Ranking seven arrangements of two electrons on three charges 1/2 at R = 2.5 bohr

Two electrons move in the continuum around fixed charges Z = 1/2, 1/2 and 1/2. In atomic units Ĥ is the sum of h = −∇²/2 − ΣZ/r for each electron and the Coulomb energies among the electrons and among the centres. With R = 2.5, the shapes are:
(a) X(1), X(2) and X(3) lie on a line in that order, with spacing R (D∞h)
(b) X(1), X(2) and X(3) lie on a line in that order, with spacings R and 5R/4 (C∞v)
(c) X(1), X(2) and X(3) lie on a line in that order, with spacings R and 3R/2 (C∞v)
(d) X(1), X(2) and X(3) lie on a line in that order, with spacings R and 2R (C∞v)
(e) X(1) and X(3) are each a distance R from X(2), at an angle of 90° (C2v, in the yz plane)
(f) X(1) and X(3) are each a distance R from X(2), at an angle of 120° (C2v, in the yz plane)
(g) X(1), X(2) and X(3) form an equilateral triangle of side R (D3h)
How are their lowest singlets and triplets ordered?

Bounds are rounded outwards (lower ones down, upper ones up). Widths come from the printed bounds.

Each shape's own Coulomb energy, and certified bounds on its lowest one-electron levels, are:

shape | centres' energy | lower bounds on the levels of h
(a) | 2·(1/4)/2.5 + (1/4)/5 = 0.25 | 1σg −0.4986, 1σu −0.3303, 1πu −0.2177
(b) | (1/4)/2.5 + (1/4)/3.125 + (1/4)/5.625 ≈ 0.224 | 1σ −0.4694, 2σ −0.3230, 1π −0.2099
(c) | (1/4)/2.5 + (1/4)/3.75 + (1/4)/6.25 ≈ 0.207 | 1σ −0.4480, 2σ −0.3135, 1π −0.2026
(d) | (1/4)/2.5 + (1/4)/5 + (1/4)/7.5 ≈ 0.183 | 1σ −0.4208, 2σ −0.2912, 3σ −0.1969
(e) | 2·(1/4)/2.5 + (1/4)/3.536 ≈ 0.271 | 1a₁ −0.5302, 1b₂ −0.3120, 2a₁ −0.2627
(f) | 2·(1/4)/2.5 + (1/4)/4.33 ≈ 0.258 | 1a₁ −0.5112, 1b₂ −0.3236, 2a₁ −0.2408
(g) | 3·(1/4)/2.5 = 0.3 | 1a₁′ −0.5646, 1e′ −0.2900, 1a₂″ −0.2359

The electrons' repulsion is positive, so filling those levels gives a lower bound, called bare. Bazley's bound restores part of the repulsion, by the Cauchy–Schwarz inequality 1/r₁₂ ≥ (Q r₁₂ Q)⁻¹ on a set Q of orbital pairs. Correlated Gaussians give the upper bound. If that lies below Bazley's bound ρ on the next level of the same symmetry (or a later one, if several are treated together), their residual, weighted by the inverse kinetic energy, gives a third lower bound (Temple and Lehmann). The lowest singlet has no node and so is totally symmetric, while for other spins the lower bounds are taken over every symmetry and Gaussians are tried in the likeliest. The leading configurations' weights are uncertified. Energies below include the centres' own, unrounded. Each enclosure's width is divided by the difference between the table's highest and lowest upper bounds, and braces group overlapping enclosures.

singlet | lowest found | bare | Bazley | best enclosure | width
(a) | ¹Σg⁺ (1σg)² 79% | −0.748 | −0.424 | [−0.418977488, −0.418976686] | 0.0011%
(b) | ¹Σ⁺ (1σ)² 75% | −0.715 | −0.411 | [−0.40734395, −0.40733676] | 0.0099%
(c) | ¹Σ⁺ (1σ)² 67% | −0.690 | −0.399 | [−0.39608562, −0.39607769] | 0.011%
(d) | ¹Σ⁺ (1σ)² 42% | −0.659 | −0.381 | [−0.3787813, −0.3787707] | 0.015%
(e) | ¹A₁ (1a₁)² 83% | −0.790 | −0.443 | [−0.43693489, −0.43693228] | 0.0036%
(f) | ¹A₁ (1a₁)² 81% | −0.765 | −0.432 | [−0.42626191, −0.42625989] | 0.0028%
(g) | ¹A₁′ (1a₁′)² 84% | −0.830 | −0.459 | [−0.45145652, −0.45145550] | 0.0014%

So (g) < (e) < (f) < (a) < (b) < (c) < (d), with (g) the lowest of these by at least 0.01452061. Of 21 comparisons with the upper bounds, the bare bounds settle 0, Bazley's 21 and the best 21. Without the centres' energy the order is (g) < (e) < (f) < (a) < (b) < (c) < (d).

triplet | lowest found | bare | Bazley | best enclosure | width
(a) | ³Σu⁺ 1σg 1σu 91% | −0.579 | −0.360 | [−0.35842204, −0.35842057] | 0.0035%
(b) | ³Σ⁺ 1σ 2σ 91% | −0.568 | −0.363 | [−0.3616593, −0.3616473] | 0.028%
(c) | ³Σ⁺ 1σ 2σ 91% | −0.555 | −0.364 | [−0.36277653, −0.36276673] | 0.023%
(d) | ³Σ⁺ 1σ 2σ 90% | −0.529 | −0.365 | [−0.36298607, −0.36298046] | 0.013%
(e) | ³B₂ 1a₁ 1b₂ 86% | −0.572 | −0.341 | [−0.3386787, −0.3386532] | 0.060%
(f) | ³B₂ 1a₁ 1b₂ 90% | −0.578 | −0.352 | [−0.35029374, −0.35028446] | 0.022%
(g) | ³E′ 1a₁′ 1e′ 75% | −0.555 | −0.322 | [−0.320930, −0.320476] | 1.1%

So (d) < (c) < (b) < (a) < (f) < (e) < (g), with (d) the lowest of these by at least 0.00020393. Of 21 comparisons with the upper bounds, the bare bounds settle 0, Bazley's 18 and the best 21. Without the centres' energy the order is (g) < (e) < (a) < (f) < (b) < (c) < (d).